How small can Np⁵⁰⁺ be?

Np⁵⁰⁺ (technetium-like neptunium) has 43 electrons and a fixed nucleus, with H = Σᵢ(−½∇ᵢ² − 93/rᵢ) + W (continuum, nonrelativistic, atomic units), where W sums 1/rᵢⱼ over 903 pairs. What do bounds on energies prove about ⟨Σrᵢ⟩, ⟨Σrᵢ²⟩ and ⟨Σ1/rᵢ²⟩ in an exact ground state, of energy E?

Bounds are rounded outwards (lower ones down, upper ones up), as are the two percentages that pin ⟨Σ1/rᵢ²⟩. The gap and percentages come from the printed numbers.

The Hartree–Fock determinant [Kr] 4d⁷ ⁴F gives E ≤ −24583. So for an observable A and any number t, a lower bound L on H + tA gives, in the ground state, t⟨A⟩ ≥ L − E ≥ L + 24583. Smearing the 43 electrons to Gaussians of width s lowers their repulsion, and their difference from a screening charge (charges q shaped like exp(−r²/a²)) has a positive Coulomb energy. Dropping that square gives Onsager's inequality W ≥ Σᵢu(rᵢ) − D, with u(r) = maxₛ[Σq erf(r/√(a² + s²))/r − 1/(√(2π)s)] and D = ΣΣqq′/√(π(a² + a′²)). That leaves independent electrons, whose lowest levels we add up. At t = 0, (q, a) = (1.5, 0.015), (5.9, 0.043), (16.2, 0.11), (19.3, 0.27) gives D ≤ 5065.27 (the unrounded sum of self-energies near 59.8, 323, 952, 550 and cross terms near 219, 247, 121, 913, 470, 1210). At a few radii, with one term for each Gaussian and the smeared electron's self-energy last, adding the terms as rounded:

r | best s | u(r) | screened charge 93 − ru
0.01 | 0.011 | 83 + 147 + 165 + 81 − 36 = 440 | 88.6
0.02 | 0.014 | 62 + 138 + 163 + 80 − 28 = 415 | 84.7
0.05 | 0.023 | 29.7 + 100.6 + 152.5 + 79.5 − 17.3 = 345.0 | 75.8
0.1 | 0.037 | 15.0 + 58.3 + 125.9 + 76.5 − 10.8 = 264.9 | 66.5
0.2 | 0.066 | 7.5 + 29.5 + 78.8 + 66.7 − 6.0 = 176.5 | 57.7
0.5 | 0.18 | 3.00 + 11.80 + 32.37 + 37.47 − 2.22 = 82.42 | 51.8

Lower bounds on the filled levels of −½∇² − 93/r + u are 1s² −3900.46, 2s² −760.48, 2p⁶ −741.06, 3s² −260.39, 3p⁶ −250.87, 3d¹⁰ −232.85, 4s² −121.97, 4p⁶ −117.51, 4d⁷ −109.35, so E ≥ −19837.19 − 5065.27 ≥ −24903. That gap, 320 or 1.3% of the upper bound's size, gets divided by t, so t can't be small, while a large t distorts the atom.

The virial theorem puts the kinetic energy at T ≤ 24903. Hardy's inequality gives ⟨Σ1/rᵢ²⟩ ≤ 8T ≤ 199224. Filling oscillator shells, 2 × 1.5 + 6 × 2.5 + 12 × 3.5 + 20 × 4.5 + 3 × 5.5 = 166.5, gives ⟨Σrᵢ²⟩ ≥ 166.5²/2T ≥ 0.55. Filling hydrogenic ones gives ⟨Σ1/rᵢ⟩ ≤ 2√((2/2 + 8/8 + 18/18 + 15/32)T) ≤ 588, so ⟨Σrᵢ⟩ ≥ 43²/588 ≥ 3.14. Adding tA to the one-electron potential, and refitting the screening, gives, around the best t:

A | t | L | ⟨A⟩
Σ1/rᵢ² | −0.015 | −25639 | ≤ 70400
Σ1/rᵢ² | −0.03 | −26489 | ≤ 63534
Σ1/rᵢ² | −0.07 | −29697 | ≤ 73058
Σ1/rᵢ² | 0.02 | −24055 | ≥ 26400
Σ1/rᵢ² | 0.05 | −22991 | ≥ 31840
Σ1/rᵢ² | 0.1 | −21587 | ≥ 29960
Σrᵢ | 200 | −23414 | ≥ 5.84
Σrᵢ | 500 | −21399 | ≥ 6.36
Σrᵢ | 1000 | −18513 | ≥ 6.07
Σrᵢ² | 500 | −23993 | ≥ 1.18
Σrᵢ² | 1000 | −23302 | ≥ 1.28
Σrᵢ² | 2000 | −22236 | ≥ 1.17

With the term 1000r², (q, a) = (1.5, 0.015), (5.5, 0.042), (16.6, 0.12), (19.2, 0.18) gives D ≤ 5818.70 and, per electron, the lower bounds 1s² −3877.41, 2s² −731.52, 2p⁶ −713.67, 3s² −212.68, 3p⁶ −205.28, 3d¹⁰ −192.12, 4f¹⁴ −27.13, 4s −25.13, so H + tA ≥ −17483.07 − 5818.70 ≥ −23302. Hence ⟨Σrᵢ²⟩ ≥ (−23302 + 24583)/1000 ≥ 1.28. Compared with t = 0, this filling has 14 more in 4f, with 1 fewer in 4s, 6 fewer in 4p and 7 fewer in 4d.

With the term 500r, (q, a) = (1.5, 0.015), (5.3, 0.041), (15.5, 0.11), (20.6, 0.18) gives D ≤ 5944.75 and, per electron, the lower bounds 1s² −3860.75, 2s² −697.68, 2p⁶ −683.05, 3s² −160.34, 3p⁶ −154.47, 3d¹⁰ −144.53, 4s² 29.87, 4f¹³ 30.36, so H + tA ≥ −15453.54 − 5944.75 ≥ −21399. Hence ⟨Σrᵢ⟩ ≥ (−21399 + 24583)/500 ≥ 6.36.

The term −0.03/r² lowers the effective l of s states to √(¼ − 0.06) − ½ = −0.064. Then (q, a) = (1.6, 0.014), (4.8, 0.04), (16.3, 0.1), (20.3, 0.27) gives D ≤ 5122.36 and, per electron, the lower bounds 1s² −4500.01, 2s² −823.82, 2p⁶ −758.04, 3s² −275.78, 3p⁶ −255.21, 3d¹⁰ −234.94, 4s² −127.06, 4p⁶ −118.94, 4d⁷ −110.10, so H + tA ≥ −21366.58 − 5122.36 ≥ −26489. Hence ⟨Σ1/rᵢ²⟩ ≤ (−26489 + 24583)/(−0.03) ≤ 63534.

For comparison, per electron in the determinant's (not canonical) orbitals:

subshell | ⟨1/r²⟩ | ⟨r⟩ | ⟨r²⟩
1s | 17125 | 0.0163 | 0.000353
2s | 1946 | 0.0679 | 0.00541
2p | 650 | 0.0573 | 0.00397
3s | 470 | 0.167 | 0.0316
3p | 157 | 0.158 | 0.0288
3d | 91.5 | 0.137 | 0.0217
4s | 155 | 0.329 | 0.121
4p | 51.7 | 0.325 | 0.119
4d | 29.8 | 0.313 | 0.111
sum over all 43 | 45668 | 7.96 | 2.22

So ⟨Σ1/rᵢ²⟩, of which 1s supplies 75%, is pinned between 69% and 140% of the determinant's value. The bound on ⟨Σrᵢ⟩ reaches 80% (from T alone, 39%), and that on ⟨Σrᵢ²⟩, of which 4d supplies 35%, reaches 58% (from T alone, 25%). Neither gets an upper bound, since for t < 0 the energy is unbounded below.